Casimir inequalities for the spin-1 Heisenberg branched chain

Each cell n ∈ ℤ has spins aₙ, bₙ and cₙ of length 1 (ħ = 1), and

H = Σₙ [−aₙ·cₙ − cₙ·aₙ₊₁ + aₙ·bₙ].

Bound the ground-state energy per cell, e, in exact rationals by adding angular momenta.

Bounds and percentage ranges are rounded outwards (lower ends down, upper ends up). The gap and percentages come from the printed bounds.

Averaged over n, let x = ⟨aₙ·cₙ + cₙ·aₙ₊₁⟩/2 and y = ⟨aₙ·bₙ⟩, so that e = −2x + y. A block here is two groups of spins, with one coupling inside each and one between them. The pairs in a group of total length A add up to [A(A + 1) − Σs(s + 1)]/2, and groups of lengths A ≥ B have a scalar product in [−B(A + 1), AB]. A block's lowest level, averaged over its images under the lattice's symmetries, is a linear inequality on the means, and a linear program combines these.

Single bonds give x ≤ 1 and y ≥ −2, so e ≥ −2 − 2 = −4. Such blocks of three, four, five or six gain nothing in x and y alone.

All two-group blocks of up to six among seven consecutive spins (ordered a₁, b₁, c₁, a₂, …), with 13 unknowns, stay at −4.

From above, take products of blocks in which two groups at full length are coupled to their least total spin. The projection theorem gives the moments, and a bond between blocks has their product. Periods of 1, 2 and 3 cells were searched.
- Single spins, repeated every cell: point a₁, c₁ up and b₁ down. Then x = 1 and y = −1, so e ≤ −3.
- Pairs: nothing lower was found.
- Up to five spins, repeated every cell: couple a₁ + c₁ (spin 2) with b₁ to total spin 1, pointing up, so that, for example, ⟨a₁·b₁⟩ = −3/2, ⟨aᶻ₁⟩ = 3/4 and ⟨bᶻ₁⟩ = −1/2. Then x = (9/16 + 1)/2 = 25/32 and y = −3/2, so e ≤ −49/16 = −3.0625.

Numerically, locally translation-invariant density matrices on 7 spins certify e ≥ −3.455 (1 s for the best cluster tried), and a matrix-product state of bond dimension 32 certifies e ≤ −3.440 (0.8 s). The gap between the rational bounds −4 and −49/16 is 0.938, about 27% of |e| ≈ 3.440. By the numerical bounds, the rational lower bound's own error is 58 to 60% of that gap.

The matrix-product state has x = 0.916 and y = −1.608 (uncertified). Its excess over −4 is the sum of each inequality's slack times its multiplier:

inequality | slack | multiplier | product
x ≤ 1 | 0.084 | 2 | 0.168
y ≥ −2 | 0.392 | 1 | 0.392

These products, from the rounded means, add up to 0.560.